Exactly solvable pieces for the mixed-spin (2, 5/2) Heisenberg model on the J₁–J₂ Lieb lattice, J = (1, 1)

Spins 2 (A sites) and 5/2 (B sites) sit on the infinite J₁–J₂ Lieb lattice. Its 2D cell has three sites (A1, A2, B), and B(0,1) is B shifted by (0,1) cells. Each cell's eight bonds form two symmetry classes:
class 1, J₁ = 1: A1–B, A1–B(0,1), A2–B, A2–B(1,0) (first neighbours, making a connected net)
class 2, J₂ = 1: A1–A2, A1–A2(−1,0), A1–A2(0,1), A1–A2(−1,1) (second neighbours, making a connected net)
H = Σ J Sᵢ·Sⱼ counts each bond once, with ħ = 1. Bound the ground-state energy per site, e.

Decimal bounds are rounded outwards (lower ones down, upper ones up). Gaps and percentages come from the printed numbers.

Let cₖ be the mean of ⟨S·S⟩ over class k. The classes have 4/3 and 4/3 bonds per site, so e = (4/3)c₁ + (4/3)c₂. An operator inequality on a small piece, averaged over its symmetry copies, constrains c₁ and c₂ in any state. Minimizing e under such constraints gives a lower bound. A piece's sites are numbered as listed, and a sum of spins shares its letter with its quantum number.

Single bonds allow −7 ≤ c₁ ≤ 5 for spins 2 and 5/2 and −6 ≤ c₂ ≤ 4 for spins 2 and 2, so e ≥ −52/3, with the optimum c = (−7, −6).

Stars.
(a) On the four-arm star {B, A1, A2, A1(0,−1), A2(−1,0)}, K = S₂+S₃+S₄+S₅ and T = S₁+K give S₁·K = (1/2)T(T+1) − (1/2)K(K+1) − 35/8, with minimum −45/2 at (K, T) = (8, 11/2) (next −20 at (7, 9/2), then −35/2 at (6, 7/2)). Its four bonds of class 1 give 4c₁ ≥ −45/2, which the last optimum's −28 violates.
(b) On the six-arm star {A1, A2, A2(−1,0), A2(0,1), A2(−1,1), B, B(0,1)}, K = S₂+…+S₇ and T = S₁+K give S₁·K = (1/2)T(T+1) − (1/2)K(K+1) − 3, with minimum −28 at (K, T) = (13, 11) (next −26 at (12, 10), then −24 at (11, 9)). Its bonds 1–6, 1–7 (class 1) and 1–2, 1–3, 1–4, 1–5 (class 2) give 2c₁ + 4c₂ ≥ −28, which the last optimum's −38 violates.
By (a) and (b), e = (1/6)(4c₁) + (1/3)(2c₁ + 4c₂) ≥ −15/4 − 28/3 = −157/12, now at c = (−45/8, −67/16).

Simplices.
(c) On the triangle {A1, A2, B}, T = S₁+S₂+S₃ gives S₁·S₂ + S₁·S₃ + S₂·S₃ = (1/2)T(T+1) − 83/8, with minimum −10 at T = 1/2 (next −17/2 at 3/2, then −6 at 5/2). Its bonds 1–3, 2–3 (class 1) and 1–2 (class 2) give 2c₁ + c₂ ≥ −10, which the last optimum's −247/16 violates.
The new optimum also rests on a piece of an earlier kind.
(d) On the four-arm star {A1, A2, A2(−1,0), A2(0,1), A2(−1,1)}, K = S₂+S₃+S₄+S₅ and T = S₁+K give S₁·K = (1/2)T(T+1) − (1/2)K(K+1) − 3, with minimum −18 at (K, T) = (8, 6) (next −16 at (7, 5), then −14 at (6, 4)). Its four bonds of class 2 give 4c₂ ≥ −18, which the last optimum's −67/4 satisfies.
By (d) and (c), e = (1/6)(4c₂) + (2/3)(2c₁ + c₂) ≥ −3 − 20/3 = −29/3, now at c = (−11/4, −9/2).

Complete multipartite pieces.
(e) On the square pyramid {B, A1, A1(0,−1), A2, A2(−1,0)}, K = S₂+S₃, L = S₄+S₅ and T = S₁+K+L give S₁·K + S₁·L + K·L = (1/2)T(T+1) − (1/2)L(L+1) − (1/2)K(K+1) − 35/8, with minimum −24 at (K, L, T) = (4, 4, 1/2) (next −45/2 at (4, 4, 3/2)). Its bonds 1–2, 1–3, 1–4, 1–5 (class 1) and 2–4, 2–5, 3–4, 3–5 (class 2) give 4c₁ + 4c₂ ≥ −24, which the last optimum's −29 violates.
By (e), e = (1/3)(4c₁ + 4c₂) ≥ −8, now at c = (−4, −2).

Pieces with weighted inner bonds.
(f) On the square pyramid {B, A1, A1(0,−1), A2, A2(−1,0)}, K = S₂+S₃, L = S₄+S₅, M = K+L and T = S₁+M give 2S₁·M + K·L = T(T+1) − (1/2)M(M+1) − (1/2)L(L+1) − (1/2)K(K+1) − 35/4, with minimum −35 at (K, L, M, T) = (4, 4, 4, 3/2) and (4, 4, 5, 5/2) (next −34 at (4, 4, 3, 1/2) and (4, 4, 6, 7/2)). Its bonds 1–2, 1–3, 1–4, 1–5 (class 1) and 2–4, 2–5, 3–4, 3–5 (class 2), counted with their weights, give 8c₁ + 4c₂ ≥ −35, which the last optimum's −40 violates.
(g) On the 7-site piece {A1, B, A2, A2(−1,0), B(0,1), A2(0,1), A2(−1,1)}, K = S₃+S₄, L = S₂+K, M = S₆+S₇, N = S₅+M, P = L+N and T = S₁+P give 9S₁·P + 4S₅·M + 4S₂·K = (9/2)T(T+1) − (9/2)P(P+1) + 2N(N+1) − 2M(M+1) + 2L(L+1) − 2K(K+1) − 62, with minimum −196 at (K, L, M, N, P, T) = (4, 7/2, 4, 7/2, 7, 5), (4, 7/2, 4, 9/2, 8, 6) and (4, 9/2, 4, 9/2, 9, 7) (next −192), up to swapping like groups of sites. Its bonds 1–2, 1–5, 2–3, 2–4, 5–6, 5–7 (class 1) and 1–3, 1–4, 1–6, 1–7 (class 2), counted with their weights, give 34c₁ + 36c₂ ≥ −196, which the last optimum's −208 violates.
By (f) and (g), e = (1/57)(8c₁ + 4c₂) + (2/57)(34c₁ + 36c₂) ≥ −35/57 − 392/57 = −427/57, now at c = (−119/38, −189/76).

Trial states give upper bounds.
Point the spins in a plane, with A1 at 0°, A2 at 145°, B at 250° in every cell. Then c₁ = (5/2)cos 105° + (5/2)cos 110° and c₂ = 4cos 145°, so e ≤ −6.3716.
Put A2 down and A1 and B up in every cell. Then 2 of 4 and 4 of 4 bonds are antiparallel, so c = (0, −4) and e ≤ −16/3 < −5.3333.
On each antiparallel bond, with i up and j down, now apply exp(−2iθ SˣᵢSʸⱼ), and write s = sin θ, u = cos θ. These gates commute, and a partner of spin S shortens a site's mean spin by u^(2S). Summing 2S over a site's partners gives m = 16 (A1), 26 (A2) and 8 (B). With g = uᵐ⁻¹, a gated bond's ⟨S·S⟩ is multiplied by gᵢgⱼ + s(gᵢ + gⱼ), and any other's by u^(2S) for each partner that its ends don't share:
  c₁ = (5/2)u⁸ − (5/2)u³² − (5/2)su⁷ − (5/2)su²⁵
  c₂ = −4u⁴⁰ − 4su¹⁵ − 4su²⁵
At s = 0.06, c ≈ (−0.1871, −4.1847) and e ≤ −5.8290.

Each row keeps the pieces above it, except in the last column. Gaps run from the exact fractions above to the −6.3716 of the coplanar state, relative to its magnitude.
pieces added | inequalities kept for these pieces (the strongest for each left side) | e ≥ | gap | e ≥ from these and single bonds
single bonds | 4 | −17.3334 | 172% | −17.3334
stars | 6 | −13.0834 | 105% | −13.0834
simplices | 1 | −9.6667 | 52% | −10.6667
complete multipartite pieces | 4 | −8.0000 | 26% | −8.0000
pieces with weighted inner bonds | 92 | −7.4913 | 18% | −7.4913
The last column also rests on:
  for simplices, e = (2/3)c₂ + (2/3)(2c₁ + c₂) ≥ −4 − 20/3 = −32/3
Of the inequalities kept in all rows together, 96 aren't printed above, as no bound in the table needs them.

So −7.4913 ≤ e ≤ −6.3716. The coplanar state, with c ≈ (−1.5021, −3.2766), leaves slack 9.8768 in (f) and 26.9710 in (g). Multiplied by 1/57 and 2/57, that is 15% and 85% of the gap of 1.1197. With e ≤ −6.3716, the inequalities above force −3.972 ≤ c₁ ≤ −0.278; −4.500 ≤ c₂ ≤ −0.807.

Varying J₂ alone also uses:
  32c₁ + 10c₂ ≥ −140, from weights 8 (1–2, 1–3, 1–4, 1–5) and 5 (2–3, 4–5) on the bow tie {B, A1, A2(−1,0), A2, A1(0,−1)}
  48c₁ + 20c₂ ≥ −205, from weights 12 (1–2, 1–3, 1–4, 1–5) and 5 (2–4, 2–5, 3–4, 3–5) on the square pyramid {B, A1, A1(0,−1), A2, A2(−1,0)}
  56c₁ + 20c₂ ≥ −240, from weights 14 (1–2, 1–3, 1–4, 1–5) and 5 (2–4, 2–5, 3–4, 3–5) on the square pyramid {B, A1, A1(0,−1), A2, A2(−1,0)}
The bound is then a broken line:
J₂ | optimal c | e ≥
0 to 5/16 | (−45/8, 4) | −15/2 + (16/3)J₂
5/16 to 5/14 | (−5, 2) | −20/3 + (8/3)J₂
5/14 to 5/12 | (−35/8, 1/4) | −35/6 + (1/3)J₂
5/12 to 1/2 | (−15/4, −5/4) | −5 − (5/3)J₂
1/2 to 18/17 | (−119/38, −189/76) | −238/57 − (63/19)J₂
18/17 to 2 | (−1, −9/2) | −4/3 − 6J₂